A ring of 17 squares around 1/4 of a flux quantum

· A B C D E
· F ○ G H I
J K ○ L M ·
N O P Q · ·

A flux f = 1/4 threads the hole ○, and the lettered unit squares are field-free, with Neumann walls. Bound the lowest eigenvalue λ₁ of the continuum magnetic Laplacian.

Bounds, including those on the difference between two levels, are rounded outwards (lower ones down, upper ones up). Gaps and that difference come from the printed bounds.

For an upper bound, let ψ have constant modulus, and let its phase change only across the strips from the hole to the outside: B, F and P of length 1; JK and LM of length 2; GHI of length 3. They add like resistors, to Σ1/length = 13/3, so λ₁ ≤ (π/2)²/(17×13/3) ≤ 0.0335.

From below, split ψ into its means on the squares and a remainder, which costs at least π². That gives 1/λ₁ ≤ 1/a + 1/π², where a is the lowest level of the squares' graph Laplacian, with the phase π/2 on OP. Less 0.0156, that matrix has these Gaussian pivots:

square | neighbours | diagonal | pivot
A | B F | 1.9844 | 1.984
B | A C | 1.9844 | 1.480
C | B D G | 2.9844 | 2.309
D | C E H | 2.9844 | 2.551
E | D I | 1.9844 | 1.592
F | A K | 1.9844 | 1.248
G | C H L | 2.9844 | 2.434
H | D G I M | 3.9844 | 2.878
I | E H | 1.9844 | 0.759
J | K N | 1.9844 | 1.984
K | F J O | 2.9844 | 1.653
L | G M Q | 2.9844 | 2.380
M | H L | 1.9844 | 0.601
N | J O | 1.9844 | 1.322
O | K N P | 2.9844 | 1.054
P | O Q | 1.9844 | 1.036
Q | L P | 1.9844 | 0.00080

All 17 are positive, so a > 0.0156 and λ₁ ≥ 0.0155. On Crouzeix–Raviart triangles of diameter h:

h | edges | Liu's bound | linear Ritz | gap/Ritz | time
1 | 115 | 0.0173 | 0.0222 | 22% | 10 ms
1/2 | 434 | 0.0185 | 0.0205 | 9.8% | 20 ms
1/4 | 1684 | 0.01905 | 0.01982 | 3.9% | 40 ms
1/8 | 6632 | 0.01927 | 0.01958 | 1.6% | 0.3 s

Given Liu's bound on a higher level, Lehmann–Goerisch with quartic elements encloses two.

f | graph bound | given | λ₁ | λ₂ | strips' bound
1/16 | 0.000999 | λ₃ ≥ 0.519 | 0.001242 to 0.001243 | 0.1966 to 0.1967 | 3π²/14144 ≤ 0.00210
1/8 | 0.00397 | λ₃ ≥ 0.528 | 0.004947 to 0.004948 | 0.1874 to 0.1875 | 3π²/3536 ≤ 0.00838
1/4 | 0.0155 | λ₃ ≥ 0.557 | 0.01942 to 0.01943 | 0.1568 to 0.1569 | 3π²/884 ≤ 0.0335
3/8 | 0.0334 | λ₃ ≥ 0.585 | 0.04175 to 0.04176 | 0.1205 to 0.1206 | 27π²/3536 ≤ 0.0754
7/16 | 0.0431 | λ₃ ≥ 0.594 | 0.05372 to 0.05374 | 0.1045 to 0.1046 | 147π²/14144 ≤ 0.103
1/2 | 0.0482 | λ₃ ≥ 0.597 | 0.06016 to 0.06017 | 0.09678 to 0.09679 | 3π²/221 ≤ 0.134

At f = 1/2 they avoid crossing by 0.0366 to 0.0367, and the lower quartic state has these probabilities, in percent and uncertified:

   ·  1.9  4.5  8.3 10.7 12.0
   ·  0.4    ○  9.2 10.7 11.9
 0.4  0.3    ○  8.4  9.9    ·
 0.7  1.2  3.3  6.2    ·    ·